Overlapping pair projectors on a graph of six sites and nine bonds

Each site has d states, and Pᵢⱼ projects two sites on the pair state (i,j) = Σₖ|kk⟩/√d. Enclose the lowest eigenvalue E₀ of
  (a) H = −3P₁₂ − 2P₁₃ − 2P₂₃ − 2P₂₄ − 3P₃₄ − 2P₃₅ − 2P₃₆ − 2P₄₆ − 3P₅₆, with d = 3
  (b) H = −2P₁₂ − 2P₁₃ − P₂₃ − 2P₂₄ − 2P₃₄ − 2P₃₅ − P₃₆ − 2P₄₆ − 2P₅₆, with d = 5
  (c) H = −3P₁₂ − P₁₃ − P₂₃ − 3P₂₄ − 3P₃₄ − P₃₅ − P₃₆ − 3P₄₆ − 3P₅₆, with d = 3

Bounds, including intermediate ones, are rounded outwards (lower ones down, upper ones up). Percentages come from the rounded numbers as printed.

(a) Giving each term its own lowest eigenvalue, E₀ ≥ −21. Two projectors that share a site obey PP′P = P/d², so their ranges overlap by 1/d. Divide each bond's coupling into weights w for its two ends. Around one site, Σ wP is then at most the top eigenvalue of the Gram matrix with diagonal w and other entries √(ww′)/d. That matrix is diagonal plus rank one, so a number λ, no less than any w, is at least that eigenvalue if Σ w/(dλ − (d − 1)w) ≤ 1. Split −H into the left sides of
  3P₁₂ + P₂₃ + 2P₂₄ ≤ 3.67, as 3/5.01 + 1/9.01 + 2/7.01 ≤ 0.9951
  2P₁₃ + P₂₃ + 3P₃₄ + 2P₃₅ + P₃₆ ≤ 4.49, as 2/9.47 + 1/11.47 + 3/7.47 + 2/9.47 + 1/11.47 ≤ 0.9984
  P₃₆ + 2P₄₆ + 3P₅₆ ≤ 3.67, as 1/9.01 + 2/7.01 + 3/5.01 ≤ 0.9951
So E₀ ≥ −11.83.

For an upper bound, take 2a + b + c with a = (1,2)(3,4)(5,6), b = (1,2)(3,5)(4,6), c = (1,3)(2,4)(5,6). Two such products, drawn together, form loops, and overlap by d^(loops − pairs). Pᵢⱼ multiplies that by 1 if i and j are an odd number of steps apart on a loop, by 1/d if an even number, and by 1/d² if on different loops. So
  ⟨a|H|a⟩ = −(9 + 12/9) = −31/3
  ⟨a|b⟩ = 1/3, ⟨a|H|b⟩ = −(1/3)(13 + 2/3 + 6/9) = −43/9
  ⟨a|c⟩ = 1/3, ⟨a|H|c⟩ = −(1/3)(13 + 2/3 + 6/9) = −43/9
  ⟨b|H|b⟩ = −(7 + 14/9) = −77/9
  ⟨b|c⟩ = 1/9, ⟨b|H|c⟩ = −(1/9)(17 + 4/3) = −55/27
  ⟨c|H|c⟩ = −(7 + 14/9) = −77/9
and ⟨H⟩ = [4·(−31/3) + 4·(−43/9) + 4·(−43/9) − 77/9 + 2·(−55/27) − 77/9]/[4 + 4·(1/3) + 4·(1/3) + 1 + 2·(1/9) + 1] = −34/3 ≤ −11.3333.

Hence −11.83 ≤ E₀ ≤ −11.3333, a gap of 5.5% of the trial energy's depth below the spectrum's mean (at −7/3). Numerically (uncertified) E₀ ≈ −11.5808, so the lower bound has 50% of the slack.

(b) Term by term, E₀ ≥ −16. Split −H into the left sides of
  2P₁₂ + (1/2)P₂₃ + 2P₂₄ ≤ 2.45, as 2/4.25 + 0.5/10.25 + 2/4.25 ≤ 0.9900
  2P₁₃ + (1/2)P₂₃ + 2P₃₄ + 2P₃₅ + (1/2)P₃₆ ≤ 2.91, as 2/6.55 + 0.5/12.55 + 2/6.55 + 2/6.55 + 0.5/12.55 ≤ 0.9958
  (1/2)P₃₆ + 2P₄₆ + 2P₅₆ ≤ 2.45, as 0.5/10.25 + 2/4.25 + 2/4.25 ≤ 0.9900
So E₀ ≥ −7.81.

For an upper bound, take a + b + c with a = (1,2)(3,4)(5,6), b = (1,2)(3,5)(4,6), c = (1,3)(2,4)(5,6). So
  ⟨a|H|a⟩ = −(6 + 10/25) = −32/5
  ⟨a|b⟩ = 1/5, ⟨a|H|b⟩ = −(1/5)(10 + 1/5 + 5/25) = −52/25
  ⟨a|c⟩ = 1/5, ⟨a|H|c⟩ = −(1/5)(10 + 1/5 + 5/25) = −52/25
  ⟨b|H|b⟩ = −(6 + 10/25) = −32/5
  ⟨b|c⟩ = 1/25, ⟨b|H|c⟩ = −(1/25)(14 + 2/5) = −72/125
  ⟨c|H|c⟩ = −(6 + 10/25) = −32/5
and ⟨H⟩ = [−32/5 + 2·(−52/25) + 2·(−52/25) − 32/5 + 2·(−72/125) − 32/5]/[1 + 2·(1/5) + 2·(1/5) + 1 + 2·(1/25) + 1] = −3584/485 ≤ −7.3896.

Hence −7.81 ≤ E₀ ≤ −7.3896, a gap of 6.2% of the trial energy's depth below the spectrum's mean (at −16/25).

(c) Term by term, E₀ ≥ −19. Split −H into the left sides of
  3P₁₂ + P₂₃ + 2P₂₄ ≤ 3.67, as 3/5.01 + 1/9.01 + 2/7.01 ≤ 0.9951
  P₁₃ + (3/2)P₃₄ + P₃₅ ≤ 2, as 1/4 + 1.5/3 + 1/4 = 1
  P₂₄ + (3/2)P₃₄ + P₄₆ ≤ 2, as 1/4 + 1.5/3 + 1/4 = 1
  P₃₆ + 2P₄₆ + 3P₅₆ ≤ 3.67, as 1/9.01 + 2/7.01 + 3/5.01 ≤ 0.9951
So E₀ ≥ −11.34.

For an upper bound, take 2a + b + c with a = (1,2)(3,4)(5,6), b = (1,2)(3,5)(4,6), c = (1,3)(2,4)(5,6). So
  ⟨a|H|a⟩ = −(9 + 10/9) = −91/9
  ⟨a|b⟩ = 1/3, ⟨a|H|b⟩ = −(1/3)(13 + 1/3 + 5/9) = −125/27
  ⟨a|c⟩ = 1/3, ⟨a|H|c⟩ = −(1/3)(13 + 1/3 + 5/9) = −125/27
  ⟨b|H|b⟩ = −(7 + 12/9) = −25/3
  ⟨b|c⟩ = 1/9, ⟨b|H|c⟩ = −(1/9)(17 + 2/3) = −53/27
  ⟨c|H|c⟩ = −(7 + 12/9) = −25/3
and ⟨H⟩ = [4·(−91/9) + 4·(−125/27) + 4·(−125/27) − 25/3 + 2·(−53/27) − 25/3]/[4 + 4·(1/3) + 4·(1/3) + 1 + 2·(1/9) + 1] = −331/30 ≤ −11.0333.

Hence −11.34 ≤ E₀ ≤ −11.0333, a gap of 3.4% of the trial energy's depth below the spectrum's mean (at −19/9). Numerically E₀ ≈ −11.1284, so the lower bound has 69% of the slack.